Sums of squares for the gap of a 5-state chain with a matrix-product ground state

On an infinite chain with the states |0⟩, |1⟩, |2⟩, |3⟩, |4⟩, Ω has amplitudes ⋯A(s₁)A(s₂)⋯, where
A(0) = [[1,0,1], [0,1,0], [1,0,1]]
A(1) = [[0,1,0], [1,0,1], [0,1,0]]
A(2) = [[0,1,0], [1,0,−1], [0,−1,0]]
A(3) = [[0,1,0], [1,0,−1], [0,1,0]]
A(4) = [[1,0,0], [0,−1,0], [−1,0,1]]
In H = Σhᵢ, each h projects 2 adjacent sites on the kernel of their density matrix in Ω. Bound the bulk gap Δ.

All bounds are rounded outwards (lower ones down, upper ones up). The percentage width comes from the printed bounds, as does the percentage after “at least”, which is rounded down.

The entries of A(s₁)A(s₂) give the 2-site states that occur in Ω:
(1,1): 2|00⟩ + |11⟩ + |12⟩ + |13⟩ + |21⟩ + |22⟩ + |23⟩ + |31⟩ + |32⟩ + |33⟩ + |40⟩ + |44⟩
(1,2): 2|01⟩ + 2|03⟩ + |10⟩ − |14⟩ + |20⟩ − |24⟩ + |30⟩ − |34⟩ + |41⟩ + |42⟩ + |43⟩
(1,3): 2|00⟩ + |04⟩ + |11⟩ − |12⟩ − |13⟩ + |21⟩ − |22⟩ − |23⟩ + |31⟩ − |32⟩ − |33⟩ + |40⟩
(2,1): |01⟩ + |02⟩ + |03⟩ + 2|10⟩ + 2|24⟩ + 2|34⟩ − |41⟩ − |42⟩ − |43⟩
(2,2): |00⟩ − |04⟩ + 2|11⟩ + 2|13⟩ + 2|22⟩ + 2|32⟩ − |40⟩ + |44⟩
(2,3): |01⟩ − |02⟩ − |03⟩ + 2|10⟩ + |14⟩ − |24⟩ − |34⟩ − |41⟩ + |42⟩ + |43⟩
(3,1): 2|00⟩ + |11⟩ + |12⟩ + |13⟩ − |21⟩ − |22⟩ − |23⟩ + |31⟩ + |32⟩ + |33⟩ − 2|44⟩
(3,2): 2|01⟩ + 2|03⟩ + |10⟩ − |14⟩ − |20⟩ + |24⟩ + |30⟩ − |34⟩ − 2|42⟩
(3,3): 2|00⟩ + |04⟩ + |11⟩ − |12⟩ − |13⟩ − |21⟩ + |22⟩ + |23⟩ + |31⟩ − |32⟩ − |33⟩ + |44⟩
They span 9 of 25 dimensions. Products of length 2 span all 3×3 matrices and 3 sites have exactly 9 zero-energy states. So on any longer stretch those differ only by their end indices, and Ω is the infinite chain's only one. The range of h, split into the parts P that it does not mix, is the orthogonal complement, spanned by these vectors:
P₁: |12⟩ − |33⟩; |13⟩ − |32⟩; |11⟩ + |12⟩ − |13⟩ − |31⟩; |12⟩ − |13⟩ + |22⟩ − |23⟩; |00⟩ − |04⟩ − |11⟩ − |22⟩ − |40⟩ + |44⟩; 2|04⟩ + |13⟩ − |31⟩; |00⟩ − |04⟩ − |11⟩ − |13⟩ + |21⟩ + |22⟩ − |40⟩ − |44⟩; |12⟩ − |13⟩ + |21⟩ + |31⟩ − 2|40⟩
P₂: |01⟩ − |03⟩ + |41⟩ − |43⟩; |14⟩ + |24⟩ + |41⟩ + |43⟩; |20⟩ + |24⟩ − |30⟩ − |34⟩; |20⟩ − |30⟩ − |42⟩ + |43⟩; |01⟩ − |02⟩ − |10⟩ + |14⟩ + |20⟩ + |24⟩; |02⟩ − |03⟩ + 2|30⟩; 2|02⟩ + |14⟩ − |34⟩; |14⟩ + |20⟩ − |24⟩ + |30⟩ − |42⟩ − |43⟩

The transfer map E(X) = ΣA(s)XA(s)ᵀ is [[2,1,3,1,1], [0,2,1,1,1], [3,−1,2,−1,3], [0,1,1,2,1], [2,0,3,0,2]] on X₁₁,X₁₃,X₂₂,X₃₁,X₃₃ and [[0,3,−1,1], [3,0,1,−1], [1,2,0,1], [2,1,1,0]] on X₁₂,X₂₁,X₂₃,X₃₂. From (x − 1)³(x − 3)(x − 7)(x² + 4x + 1)(x² − x − 3) = 0 its top eigenvalue is λ = 7, with left eigenvector L = [[40,0,−1], [0,44,0], [−1,0,34]] and right R = [[2,0,1], [0,2,0], [1,0,2]]. The next in modulus is −3.73, so the correlation length is 1.59.

One site has density matrix [[520,0,0,0,29], [0,408,12,144,0], [0,12,240,100,0], [0,144,100,232,0], [29,0,0,0,238]]/1638. A single mode Σₓe^(ikx)(Oₓ − ⟨O⟩)Ω is orthogonal to Ω, so Δ is at most its energy f/S, where f and S are the Fourier sums over all x of ⟨O₀†HOₓ⟩ and of the connected Cₓ = ⟨O₀†Oₓ⟩. Cₓ and S come from unrounded values. The 9 best distinct bounds from the |s⟩⟨t|, with k the best multiple of π/2 or π/3 for each O:
O | ⟨O⟩ | C₀, C₁, C₂ | f | k | S | Δ ≤
|0⟩⟨0| | 20/63 | 860/3969, 0.0576, 0.0204 | 0.2540 + 0.03334 cos k | 0 | 0.3968 | 0.725
|0⟩⟨1| | 0 | 68/273, 136/1911, 236/5733 | 0.2475 + 0.01325 cos k | 0 | 0.5376 | 0.486
|0⟩⟨3| | 0 | 116/819, 16/637, 24/4459 | 0.1683 + 0.02266 cos k | 0 | 643/3042 | 0.904
|1⟩⟨0| | 0 | 20/63, 136/1911, 236/5733 | 0.3425 + 0.0004257 cos k | 0 | 0.6059 | 0.566
|2⟩⟨2| | 40/273 | 0.125, 0.0225, 0.0117 | 0.1468 + 0.004339 cos k | 0 | 0.2055 | 0.736
|2⟩⟨3| | 50/819 | 0.138, −0.00268, 0.00425 | 0.163 − 0.0178 cos k | 0 | 0.145 | 1.01
|2⟩⟨4| | 0 | 17/117, −59/1911, 95/6174 | 0.1610 − 0.01428 cos k | π | 0.2753 | 0.637
|4⟩⟨2| | 0 | 40/273, −59/1911, 95/6174 | 0.1619 − 0.01292 cos k | π | 0.2765 | 0.633
|4⟩⟨4| | 17/117 | 0.124, 0.0119, 0.00328 | 0.16638 − 0.012430 cos k | 0 | 388/2457 | 0.975
Optimizing a plane wave of one tensor B that replaces the A's on 1, 2, 3 sites (36, 180, 900 parameters, 7 s) gives Δ ≤ 0.115, 0.104, 0.103 at k = π.

Lower bounds. Let εₘ be the least nonzero level of m consecutive terms with open ends. Terms more than 1 apart commute, so their products are ≥ 0, and ‖h‖ ≤ 1. Squaring the block and adding its translates, as Knabe did, then gives Δ ≥ (mεₘ − 1)/(m − 1), which no length below makes positive. More flexibly, a semidefinite program makes Σᵢⱼhᵢhⱼ/(m − |i − j|) − γΣhᵢ/m + Y⊗1 − 1⊗Y ≥ 0 on the block, where Y acts on the excited states of m − 1 terms, within each class of strings that they connect. Over all translates Y cancels and only distant products are missing, so H² ≥ γH and Δ ≥ γ.
m | largest matrix | εₘ ≥ | unknowns in Y | γ | seconds
2 | 63 | 0.1277 | 72 | fails (≈ −0.39) | 0.07
3 | 313 | 0.1229 | 3423 | 0.0715 | 15

What mattered at m = 3. Each version of that inequality is limited by a worst block state (uncertified), whose products at distance 0, 1, … add up to about the best γ, in units of its energy. With Y = 0 it has 13, 51, 36% of its energy on successive terms, whereas Y forces equal shares.
version | % of its energy in the leading parts of h | products by distance | γ
Y = 0 | P₂: 55, P₁: 45 | 1.000, −1.325, 0.034 | none
no products beyond distance 1 | P₂: 53, P₁: 47 | 1.000, −1.112 | none
full | P₁: 51, P₂: 49 | 1.0000, −0.9791, 0.0507 | 0.0715
The best trial state puts 51, 49% of its energy in P₁, P₂.

So 0.0715 ≤ Δ ≤ 0.103, a width of 31% of the upper bound. The level ε₃ exceeds Δ by at least 19%. A ring of 6 sites has gap 0.0973 (uncertified).